Concavity between exact solutions for a sextic potential in three dimensions

(a) A particle in three dimensions has H = −∇² + V with V = r⁶ − r⁴ − 43r²/4 (ħ²/2m = 1). E₀ is its lowest energy with angular momentum ℓ = 2. Enclose E₀ using nearby potentials whose lowest states are known in closed form.
(b) As in (a), with V = r⁶ − 4r⁴ − 7r².

Bounds, including those on roots, are rounded outwards (lower ones down, upper ones up). Gaps and percentages come from the rounded numbers as printed.

(a) Writing ψ = r²Yf(r), with Y a spherical harmonic, makes f a radial function in 7 dimensions, with ∇²f = f″ + 6f′/r and weight r⁶.

Let λ be the coefficient of r² in V, here −43/4. The lowest level E(λ) is a minimum of linear functions, so it is concave. With φ = e^(r²/4 − r⁴/4),
  Hφ = [(λ + 35/4)r² − 7/2]φ
  H(r²φ) = [(λ + 51/4)r⁴ − 11r²/2 − 14]φ
  H(r⁴φ) = [(λ + 67/4)r⁶ − 15r⁴/2 − 36r²]φ
At λ = −4N − 35/4, H keeps polynomials of degree N in r², times φ. The N + 1 eigenfunctions so found have at most N nodes, so they are the lowest.

N = 0, λ = −35/4: E = −7/2.

N = 1, λ = −51/4: the matrix [[−7/2, −14], [−4, −11/2]] has the characteristic polynomial E² + 9E − 147/4, with lowest root −9/2 − √57, between −12.0499 and −12.0498.

N = 2, λ = −67/4: the matrix [[−7/2, −14, 0], [−8, −11/2, −36], [0, −4, −15/2]] has the characteristic polynomial (2E − 21)(4E² + 108E + 457)/8, with lowest root −27/2 − 2√17, between −21.7463 and −21.7462.

The chord from N = 0 to 1 lies under the curve, so E₀ ≥ (1/2)(−3.5) + (1/2)(−12.0499) ≥ −7.775. The chord from N = 2 to 1, continued, lies over it: E₀ ≤ (3/2)(−12.0498) − (1/2)(−21.7463) ≤ −7.2015.

A trial state does better. Take f = φ = r⁵ e^(−2r²), so that f′/φ = 5/r − 4r. Averaging over the normalized φ², ⟨rⁿ⁺²⟩/⟨rⁿ⟩ = (n + 17)/8, so ⟨1/r²⟩ = 8/15, ⟨r²⟩ = 17/8, ⟨r⁴⟩ = 323/64 and ⟨r⁶⟩ = 6783/512. Then
  kinetic = ⟨16r² − 40 + 25/r²⟩ = 34 − 40 + 40/3 = 22/3
  potential = ⟨r⁶ − r⁴ − 43r²/4⟩ = 6783/512 − 323/64 − 731/32 = −7497/512
and E₀ ≤ 22/3 − 7497/512 = −11227/1536 < −7.3092.

So −7.7750 ≤ E₀ ≤ −7.3092, a gap of 4.6% of the height above the bottom of the well (10.2). Numerically (uncertified) E₀ ≈ −7.62891. On the same scale the lower bound misses it by 1.4%, and the upper bounds −7.2015 and −7.3092 by 4.2% and 3.1%.

(b) Let λ be the coefficient of r² in V, here −7. With φ = e^(r² − r⁴/4),
  Hφ = [(λ + 5)r² − 14]φ
  H(r²φ) = [(λ + 9)r⁴ − 22r² − 14]φ
  H(r⁴φ) = [(λ + 13)r⁶ − 30r⁴ − 36r²]φ
At λ = −4N − 5, H keeps polynomials of degree N in r², times φ.

N = 0, λ = −5: E = −14.

N = 1, λ = −9: the matrix [[−14, −14], [−4, −22]] has the characteristic polynomial E² + 36E + 252, with lowest root −18 − 6√2, between −26.4853 and −26.4852.

N = 2, λ = −13: the matrix [[−14, −14, 0], [−8, −22, −36], [0, −4, −30]] has the characteristic polynomial E³ + 66E² + 1132E + 3864, with lowest root between −40.2759 and −40.2758.

The chord from N = 0 to 1 lies under the curve, so E₀ ≥ (1/2)(−14) + (1/2)(−26.4853) ≥ −20.2427. The chord from N = 2 to 1, continued, lies over it: E₀ ≤ (3/2)(−26.4852) − (1/2)(−40.2759) ≤ −19.5898.

A trial state does better. Take f = φ = r¹² e^(−5r²/2), so that f′/φ = 12/r − 5r. Averaging over the normalized φ², ⟨rⁿ⁺²⟩/⟨rⁿ⟩ = (n + 31)/10, so ⟨1/r²⟩ = 10/29, ⟨r²⟩ = 31/10, ⟨r⁴⟩ = 1023/100 and ⟨r⁶⟩ = 7161/200. Then
  kinetic = ⟨25r² − 120 + 144/r²⟩ = 155/2 − 120 + 1440/29 = 415/58
  potential = ⟨r⁶ − 4r⁴ − 7r²⟩ = 7161/200 − 1023/25 − 217/10 = −5363/200
and E₀ ≤ 415/58 − 5363/200 < −19.6598.

So −20.2427 ≤ E₀ ≤ −19.6598, a gap of 5.4% of the height above the bottom of the well (10.7). Numerically (uncertified) E₀ ≈ −20.06779. On the same scale the lower bound misses it by 1.6%, and the upper bounds −19.5898 and −19.6598 by 4.5% and 3.8%.